A three-state model of the dipole moment μ_z of MgGa, bounded by hand

MgGa has a bond of 2.89 Å, with z pointing from Mg to Ga. Take the Coulomb Hamiltonian Ĥ of 5 electrons (38 more are frozen) in 8 orbitals: 10σ² 11σ² 5π¹ of Hartree–Fock (ROHF) in cc-pVTZ, and the 5 virtual combinations closest to the ANO-RCC-MB space. A is the dipole moment μ_z, Σqz over all charges q, about the centre of nuclear charge (in D).

Keep only the ROHF determinant Φ and the normalized parts 11σ² → 12σ² of ĤΦ and 11σ → 12σ of AΦ. In that order, rounding defines a finite model. With rows separated by semicolons, the energy above Φ's, in 0.01 Eh, is
H = [0, 6, 0; 6, 24, −3; 0, −3, 16],
and A = −1.206 + 0.1B, with
B = [0, 0, 103; 0, −44, 103; 103, 103, −22].
Enclose ⟨B⟩ in the lowest eigenvector ψ of H, whose eigenvalue is E₀. Bounds are rounded outwards.

The bounds on s² and 2sΔ, and the second proof's energy U, are rounded up before they are used. Widths and the percentage come from the printed numbers.

Without its first row and column, H has Gershgorin discs that start at 24 − 3 = 21 and 16 − 3 = 13. By interlacing, its second eigenvalue is at least β = 13. The discs of B give −228 ≤ B ≤ 184. A trial vector with mean energy U and variance σ² is within an angle of ψ whose sine s obeys s² ≤ σ²/(σ² + (β − U)²). If B has mean b and variance Δ² in it, splitting ψ along and across it gives b − 2sΔ − s²(b + 228) ≤ ⟨B⟩ ≤ b + 2sΔ + s²(184 − b).

Φ itself has U = b = 0, σ² = 6² = 36 and Δ² = 103² = 10609. So s² ≤ 36/(36 + 13²) ≈ 0.176, 2sΔ ≤ 86.5, and ⟨B⟩ lies in [−127, 119].

First-order perturbation theory gives (1, −6/24, 0/16), and 20 times that rounds to v = (20, −5, 0). Then v·v = 425, Hv = (−30, 0, 15) and Bv = (0, 220, 1545), so U = −600/425 ≈ −1.411765, σ² = 1125/425 − U² ≈ 0.65398, b = −1100/425 ≈ −2.588 and Δ² = 2435425/425 − b² ≈ 5724. So s² ≤ 0.65398/(0.65398 + 14.412²) ≈ 0.00314, 2sΔ ≤ 8.48, and ⟨B⟩ lies in [−12, 7].

Correcting each entry but the first by its residual over H_ii − U gives (20, −5 + 7.1/25.4, −15/17.4), and 5 times that rounds to v = (100, −24, −4). Then v·v = 10592, Hv = (−144, 36, 8) and Bv = (−412, 644, 7916), so U = −15296/10592 ≈ −1.444108761, σ² = 22096/10592 − U² ≈ 0.00065260, b = −88320/10592 ≈ −8.338 and Δ² = 63247536/10592 − b² ≈ 5902. So s² ≤ 0.00065260/(0.00065260 + 14.444²) ≈ 3.13×10⁻⁶, 2sΔ ≤ 0.272, and ⟨B⟩ lies in [−8.62, −8.06].

Correcting each entry but the first by its residual over H_ii − U gives (100, −24 − 1.3/25.4, −4 − 2.2/17.4), and 5 times that rounds to v = (500, −120, −21). Then v·v = 264841, Hv = (−720, 183, 24) and Bv = (−2163, 3117, 39602), so U = −382464/264841 ≈ −1.444126853, σ² = 552465/264841 − U² ≈ 0.00052283, b = −2287182/264841 ≈ −8.636 and Δ² = 1582712662/264841 − b² ≈ 5902. So s² ≤ 0.00052283/(0.00052283 + 14.444²) ≈ 2.51×10⁻⁶, 2sΔ ≤ 0.244, and ⟨B⟩ lies in [−8.89, −8.39].

A second proof needs no gap. If H + λB − L is positive, its mean in ψ gives λ⟨B⟩ ≥ L − E₀ ≥ L − U, with U = −1.44412 from the last v. Each L is just under the lowest eigenvalue of H + λB, found numerically, at the best of 12 round λ of each sign. For λ = 0.001 and L = −1.45305 that matrix is [1.45305, 6, 0.103; 6, 25.40905, −2.897; 0.103, −2.897, 17.43105]. Eliminating from the last row up, exactly but shown rounded, leaves [1.452441, 6.017118; 6.017118, 24.927575], and finally 1.452441 − 6.017118²/24.927575 ≈ 5×10⁻⁶. All pivots are positive, so ⟨B⟩ ≥ (−1.45305 + 1.44412)/0.001 = −8.93.

For λ = −0.001 and L = −1.43595 that matrix is [1.43595, 6, −0.103; 6, 25.47995, −3.103; −0.103, −3.103, 17.45795]. Eliminating from the last row up, exactly but shown rounded, leaves [1.435342, 5.981693; 5.981693, 24.928419], and finally 1.435342 − 5.981693²/24.928419 ≈ 7×10⁻⁶. All pivots are positive, so ⟨B⟩ ≤ (−1.43595 + 1.44412)/(−0.001) = −8.17.

The overlap of the first proof's intervals is 3.3 times narrower than the second's interval. Together they put ⟨B⟩ in [−8.62, −8.39], and this model's ⟨A⟩ in [−2.068, −2.045] D. Diagonalization (uncertified) gives E₀ = −1.44415, a second eigenvalue of 15.2 against β = 13, and ⟨B⟩ = −8.551, of whose size the width is 2.7%. With all ²B₁ states of these orbitals, ⟨A⟩ would be −0.54; the bounds cover neither the truncation nor the rounding.